Bound states of a network with nine attractive vertices and three leads

The wires are BD, DE, EK, FH, JL of length 1; AB, BC, CF, FI, GJ, IK, KN of length 2; AM, DG, LM of length 3. Half-infinite leads start at A, I and M. A continuous ψ has the energy ∫ψ′² + Σαψ(vertex)², with α = −2 at C, F, G, J and L; α = −1 at A, E, H and K; α = 0 at B, D, I, M and N. Count the levels λ = −κ² below the continuum, and bound them.

Bounds on λ and κ are rounded outwards (lower ones down, upper ones up), and for the supersolution κ coth κℓ is rounded down and κ/sinh κℓ up. Percentages and factors come from the printed bounds, and are rounded up.

For given vertex values, named after the vertices, the least energy is approached with ψ linear on the wires and nearly constant on the leads:

−A²/6 + 2B² − C² + 7D²/3 + E² − 7G²/6 + I² − J²/2 + K² − 2L²/3 + 2M²/3 + N²/2 − AB − 2AM/3 − BC − 2BD − CF − 2DE − 2DG/3 − 2EK − 2FH − FI − GJ − IK − 2JL − KN − 2LM/3
= (1/2)(N − K)² − (1/6)(A + 3B + 2M)² − (C + B/2 + F/2)² + (E − D − K)² − (7/6)(G + 2D/7 + 3J/7)² + (I − F/2 − K/2)² − (2/7)(J − D/2 + 7L/2)² − (3/4)(K + 4D/3 + F/3)² + (17/6)(L − 3D/17 − 2M/17)² + (22/17)(M + 17B/22 − D/22)² + (131/44)(B − 42D/131 + 11F/131)² + (1915/786)(D + 65F/383)² − (3/383)(F + 383H/3)² + (383/3)H².

With six negative squares, there are exactly six negative levels.

Cutting every wire at its midpoint lowers all levels, and forcing ψ = 0 at a vertex's neighbours raises the lowest. Either way, each attractive vertex is left at the centre of a star, whose κ solves one equation.

vertex | cut star | pinned star
A | κ[1 + tanh(κ) + tanh(3κ/2)] = 1, κ ≤ 0.484 | κ[1 + coth(2κ) + coth(3κ)] = 1, κ ≥ 0.136
C | κ[2 tanh(κ)] = 2, κ ≤ 1.2 | κ[2 coth(2κ)] = 2, κ ≥ 0.957
E | κ[2 tanh(κ/2)] = 1, κ ≤ 1.044 | unbound: Σ1/ℓ = 2 ≥ 1
F | κ[tanh(κ/2) + 2 tanh(κ)] = 2, κ ≤ 1.005 | unbound: Σ1/ℓ = 2 ≥ 2
G | κ[tanh(κ) + tanh(3κ/2)] = 2, κ ≤ 1.142 | κ[coth(2κ) + coth(3κ)] = 2, κ ≥ 0.977
H | κ[tanh(κ/2)] = 1, κ ≤ 1.544 | unbound: Σ1/ℓ = 1 ≥ 1
J | κ[tanh(κ/2) + tanh(κ)] = 2, κ ≤ 1.362 | κ[coth(κ) + coth(2κ)] = 2, κ ≥ 0.742
K | κ[tanh(κ/2) + 2 tanh(κ)] = 1, κ ≤ 0.67 | unbound: Σ1/ℓ = 2 ≥ 1
L | κ[tanh(κ/2) + tanh(3κ/2)] = 2, κ ≤ 1.304 | κ[coth(κ) + coth(3κ)] = 2, κ ≥ 0.787

So −2.39 ≤ λ₁ ≤ −0.954.

For given vertex values, the least energy plus κ²∫ψ² is a quadratic form. Its matrix Q has the diagonal α + κ×(leads) + Σκ coth κℓ and the off-diagonals −κ/sinh κℓ. At κ = 1.3, (κ coth κℓ, κ/sinh κℓ) is (1.508, 0.766) for ℓ = 1; (1.314, 0.195) for ℓ = 2; (1.301, 0.053) for ℓ = 3. Rounded down and applied to (1, 1, 1, 1, 1, 1, 7, 2, 1, 21, 1, 20, 1, 1), Q gives

A: 2.915×1 − 0.195×1 − 0.053×1 = 2.667
B: 4.136×1 − 0.195×(1 + 1) − 0.766×1 = 2.98
C: 0.628×1 − 0.195×(1 + 1) = 0.238
D: 4.317×1 − 0.766×(1 + 1) − 0.053×7 = 2.414
E: 2.016×1 − 0.766×(1 + 1) = 0.484
F: 2.136×1 − 0.195×(1 + 1) − 0.766×2 = 0.214
G: 0.615×7 − 0.053×1 − 0.195×21 = 0.157
H: 0.508×2 − 0.766×1 = 0.25
I: 3.928×1 − 0.195×(1 + 1) = 3.538
J: 0.822×21 − 0.195×7 − 0.766×20 = 0.577
K: 3.136×1 − 0.766×1 − 0.195×(1 + 1) = 1.98
L: 0.809×20 − 0.766×21 − 0.053×1 = 0.041
M: 3.902×1 − 0.053×(1 + 20) = 2.789
N: 1.314×1 − 0.195×1 = 1.119

Such a positive vector with no negative row (a supersolution) makes Q positive semidefinite, so λ₁ ≥ −1.69. In general Q has one negative pivot for each level below −κ². Take the pivots from A to N.

At κ = 1.291 they are 2.89, 4.10, 0.602, 4.15, 1.86, 2.05, 0.597, 0.214, 3.86, 0.744, 2.79, 0.00079, 0.208, 1.29, and at 1.29 the negative one is L's −0.0037, so −1.6667 ≤ λ₁ ≤ −1.6641.
At κ = 1.156 they are 2.49, 3.75, 0.344, 3.80, 1.65, 1.61, 0.336, 0.0055, 1.04, 0.430, 2.30, −0.950, 3.48, 1.16, and at 1.155 the negative ones are I's −0.26 and L's −0.96, so −1.3364 ≤ λ₂ ≤ −1.3340.
At κ = 0.963 they are 1.94, 3.26, −0.016, 3.69, 1.38, 5.96, −0.030, 0.169, 2.95, 3.00, 1.73, 0.012, 1.95, 0.949, and at 0.962 the negative ones are C's −0.017, G's −0.032 and L's −0.0029, so −0.9274 ≤ λ₃ ≤ −0.9254.
At κ = 0.941 they are 1.87, 3.20, −0.056, 3.38, 1.34, 2.74, −0.071, 0.0056, 1.35, 1.30, 1.59, −0.358, 2.85, 0.933, and at 0.94 the negative ones are C's −0.057, G's −0.073, I's −24 and L's −0.24, so −0.8855 ≤ λ₄ ≤ −0.8836.
At κ = 0.538 they are 0.800, 2.24, −0.718, 2.41, 0.812, 0.687, −0.769, −1.23, 1.92, −0.0015, 2.38, 66.3, 1.63, 0.0069, and at 0.537 the negative ones are C's −0.72, G's −0.77, H's −1.2, J's −0.0026 and N's −0.0046, so −0.2895 ≤ λ₅ ≤ −0.2883.
At κ = 0.259 they are 0.201, 0.971, −1.15, 1.64, 0.449, 0.251, −1.22, −3.78, 1.35, −0.241, −0.995, 3.92, 0.157, 0.083, and at 0.258 the negative ones are C's −1.2, G's −1.2, H's −3.8, J's −0.24, K's −1.0 and N's −0.046, so −0.06709 ≤ λ₆ ≤ −0.06656.

Against those upper bounds, κ² of the deepest cut stars overstates the binding energies by at most 44%, 40%, 84%, 63%, a factor of 4.6 and a factor of 17, and the supersolution, with κ set just above the numerical ground state's, overstates the first by at most 1.6%.